Exactly solvable pieces for the spin-1 Heisenberg model on a four-coordinated trigonal net, J = (1, 3/4, 1)

Spins 1 sit on an infinite four-coordinated trigonal net. Its 3D cell has twelve sites (A1 to A12), and A2(0,0,−1) is A2 shifted by (0,0,−1) cells. Each cell's 24 bonds form three symmetry classes:
class 1, J₁ = 1: A1–A2, A1–A2(0,0,−1), A3–A4, A3–A4(0,0,1), A5–A12, A5–A12(0,0,−1), A6–A7, A6–A7(0,0,1), A8–A11(0,−1,0), A8–A11(0,−1,−1), A9–A10, A9–A10(0,0,−1) (making chains)
class 2, J₂ = 3/4: A1–A8, A2–A3, A4–A7(1,0,0), A5–A6, A9–A12(1,1,−1), A10–A11 (making dimers)
class 3, J₃ = 1: A1–A5, A2–A12(1,1,0), A3–A9, A4–A10(1,0,−1), A6–A8(0,0,1), A7–A11 (making dimers)
H = Σ J Sᵢ·Sⱼ counts each bond once, with ħ = 1. Bound the ground-state energy per site, e.

Decimal bounds are rounded outwards (lower ones down, upper ones up). Gaps and percentages come from the printed numbers.

Let cₖ be the mean of ⟨S·S⟩ over class k. The classes have 1, 1/2 and 1/2 bonds per site, so e = c₁ + (3/8)c₂ + (1/2)c₃. An operator inequality on a small piece, averaged over its symmetry copies, constrains c₁, c₂ and c₃ in any state. Minimizing e under such constraints gives a lower bound. A piece's sites are numbered as listed, and a sum of spins shares its letter with its quantum number.

Single bonds allow −2 ≤ c₁, c₂, c₃ ≤ 1, so e ≥ −15/4, with the optimum c = (−2, −2, −2).

Stars.
(a) On the three-arm star {A1, A2, A5, A2(0,0,−1)}, K = S₂+S₃+S₄ and T = S₁+K give S₁·K = (1/2)T(T+1) − (1/2)K(K+1) − 1, with minimum −4 at (K, T) = (3, 2) (next −3 at (2, 1), then −2 at (1, 0)). Its bonds 1–2, 1–4 (class 1) and 1–3 (class 3) give 2c₁ + c₃ ≥ −4, which the last optimum's −6 violates.
(b) On the four-arm star {A1, A2, A5, A8, A2(0,0,−1)}, K = S₂+S₃+S₄+S₅ and T = S₁+K give S₁·K = (1/2)T(T+1) − (1/2)K(K+1) − 1, with minimum −5 at (K, T) = (4, 3) (next −4 at (3, 2), then −3 at (2, 1)). Its bonds 1–2, 1–5 (class 1), 1–4 (class 2) and 1–3 (class 3) give 2c₁ + c₂ + c₃ ≥ −5, which the last optimum's −8 violates.
By (a) and (b), e = (1/8)(2c₁ + c₃) + (3/8)(2c₁ + c₂ + c₃) ≥ −1/2 − 15/8 = −19/8, now at c = (−1, −1, −2).

Trial states give upper bounds.
Point the spins in a plane, with A1 at 0°, A2 at 165°, A3 at 300°, A4 at 105°, A5 at 180°, A6 at 45°, A7 at 240°, A8 at 225°, A9 at 120°, A10 at 285°, A11 at 60°, A12 at 345° in every cell. Then c₁ = cos 165°, c₂ = cos 135° and c₃ = cos 180°, so e ≤ −1.7310.
Put A2, A4, A5, A7, A8 and A9 down and A1, A3, A6, A10, A11 and A12 up in every cell. Then 12 of 12, 4 of 6 and 6 of 6 bonds are antiparallel, so c = (−1, −1/3, −1) and e ≤ −13/8 = −1.625.
On each antiparallel bond, with i up and j down, now apply exp(−2iθ SˣᵢSʸⱼ), and write s = sin θ, u = cos θ. These gates commute, and a partner of spin S shortens a site's mean spin by u^(2S). Summing 2S over a site's partners gives m = 8 (A1, A2, A3, A5, A6, A8, A9, A12) and 6 (A4, A7, A10, A11). With g = uᵐ⁻¹, a gated bond's ⟨S·S⟩ is multiplied by gᵢgⱼ + s(gᵢ + gⱼ), and any other's by u^(2S) for each partner that its ends don't share:
  c₁ = −(2/3)u¹² − (1/3)u¹⁴ − (2/3)su⁵ − (4/3)su⁷
  c₂ = (1/3)u¹² − (2/3)u¹⁴ − (4/3)su⁷
  c₃ = −(1/3)u¹⁰ − (2/3)u¹⁴ − (2/3)su⁵ − (4/3)su⁷
At s = 0.15, c ≈ (−1.1450, −0.4624, −1.1451) and e ≤ −1.8909.

Each row keeps the pieces above it, except in the last column. Gaps run from the exact fractions above to the −1.8909 of the gated state, relative to its magnitude.
pieces added | inequalities kept for these pieces (the strongest for each left side) | e ≥ | gap | e ≥ from these and single bonds
single bonds | 6 | −3.7500 | 98% | −3.7500
stars | 8 | −2.3750 | 26% | −2.3750
Of the inequalities kept in all rows together, six aren't printed above, as no bound in the table needs them.

So −2.3750 ≤ e ≤ −1.8909. The gated state leaves slack 0.5649 in (a) and 1.1025 in (b). Multiplied by 1/8 and 3/8, that is 15% and 85% of the gap of 0.4841. With e ≤ −1.8909, the inequalities above force c₁ ≤ −0.140; c₂ ≤ 0.291.

Varying J₂ alone needs no new inequality. The bound is then a broken line:
J₂ | optimal c | e ≥
0 to 1 | (−1, −1, −2) | −2 − (1/2)J₂
1 to 2 | (−1, −2, −1) | −3/2 − J₂